The transverse-field Ising model on a 7-site fragment of the face-centred cubic lattice, at Γ = 1

With Pauli matrices on 7 sites, H = C − Γ Σ Xᵢ and C = Σ J ZᵢZⱼ over 10 bonds:
J = 1 on 1–2, 1–3, 1–7, 2–4, 2–7, 3–4, 3–7, 4–5, 4–6, 4–7
Bound the lowest energy E₀.

Bounds are rounded outwards (lower ones down, upper ones up), and the values g(b) are rounded down before they are summed. Errors come from the printed bounds.

C is least, −6, in 4 configurations, such as {1,4} down, which frustrates 2–7, 3–7. So −6 − 7×1 = −13 ≤ E₀ ≤ −7, the energy with every X = 1. Give each site half of its bonds' energy, of size at most ½Σ|J|. Xᵢ anticommutes with that, so E₀ ≥ −2×√(1² + 0.5²) − 3×√(1² + 1.5²) − √(1² + 2²) − √(1² + 2.5²) ≥ −12.574. That ignores frustration. Sharing out only 0.45C, and bounding the rest by C's minimum, E₀ ≥ −0.55×6 − 2×√(1² + 0.225²) − 3×√(1² + 0.675²) − √(1² + 0.9²) − √(1² + 1.125²) ≥ −11.821.

No off-diagonal element is positive, so E₀ ≥ min Hψ/ψ over configurations, for any ψ > 0 (Barta). Take ψ = r^(C/2) with r = 0.713. If flipping site i raises C by 2bᵢ, then Hψ/ψ = Σ g(bᵢ) with g(b) = −b/2 − 0.713ᵇ, which is at least −2.685 at b = 5, −2.259 at 4, −1.863 at 3, −1.509 at 2, −1.213 at 1, −1 at 0, −0.903 at −1, −0.968 at −2, −1.259 at −3, −1.87 at −4, −2.927 at −5. The worst configuration at each value of C:
C | configurations | down spins of the worst | Hψ/ψ
−6 | 4 | {1,4} | g(5) + g(3) + 4g(1) + g(0) ≥ −10.4
−4 | 16 | {2,3,5} | 2g(3) + 3g(1) + g(0) + g(−1) ≥ −9.268
−2 | 30 | {2,3} | 2g(3) + g(1) + g(0) + 3g(−1) ≥ −8.648
0 | 36 | {4} | g(5) + 2g(1) + 2g(−1) + g(−2) + g(−3) ≥ −9.144
2 | 26 | {1…6} | g(4) + 5g(−1) + g(−3) ≥ −8.033
4 | 8 | {1} | g(3) + 4g(−1) + g(−2) + g(−5) ≥ −9.37
6 | 2 | {5,6} | 2g(1) + g(−1) + 3g(−3) + g(−4) ≥ −8.976
8 | 4 | {5} | g(1) + g(−1) + 4g(−3) + g(−4) ≥ −9.022
10 | 2 | {} | 2g(−1) + 3g(−3) + g(−4) + g(−5) ≥ −10.38
So Barta's bound is E₀ ≥ −10.4.

The eigenvector certifies −9.05396 ≤ E₀ ≤ −9.05395. It has mean X ≈ 0.72, and weight ≈ 0.43 on the 4 minima of C. Optimized Barta and Rayleigh bounds, with sizes counted after symmetry, and errors from that upper end relative to the 2.05395 that it gains below −7:
  log ψ ∝ C (1 parameter): −10.398 (65%) and −8.882 (8.4%)
  a weight per bond (6 parameters): −9.919 (42%) and −8.946 (5.3%)
  + ZᵢZⱼ at distance 2 (11 parameters): −9.308 (12%) and −9.036 (0.87%)
  + all ZᵢZⱼ (12 parameters): −9.272 (11%) and −9.043 (0.53%)
  + any function of each bᵢ (19 parameters): −9.125 (3.5%) and −9.0511 (0.14%)
Minimizing ⟨H⟩ subject only to ⟨O†O⟩ ≥ 0 needs no enumeration. It gives −9.322 (13%; 41 moments) with O spanned by 1 and single Paulis, −9.322 (13%; 70 moments) with bond ZZ too and −9.066 (0.59%; 260 moments, 0.2 s) with all bond strings.

The two simple lower bounds at other fields, each retuned, with wC shared out among the sites and the rest bounded by C's minimum:
Γ | w | anticommutation ≥ | r | Barta ≥ | E₀ ≤
0.25 | 0.1 | −7.46 | 0.52 | −6.82 | −6.38
3 | 1 | −23.66 | 0.8624 | −22.71 | −21.72
10 | 1 | −70.87 | 0.9526 | −70.60 | −70.23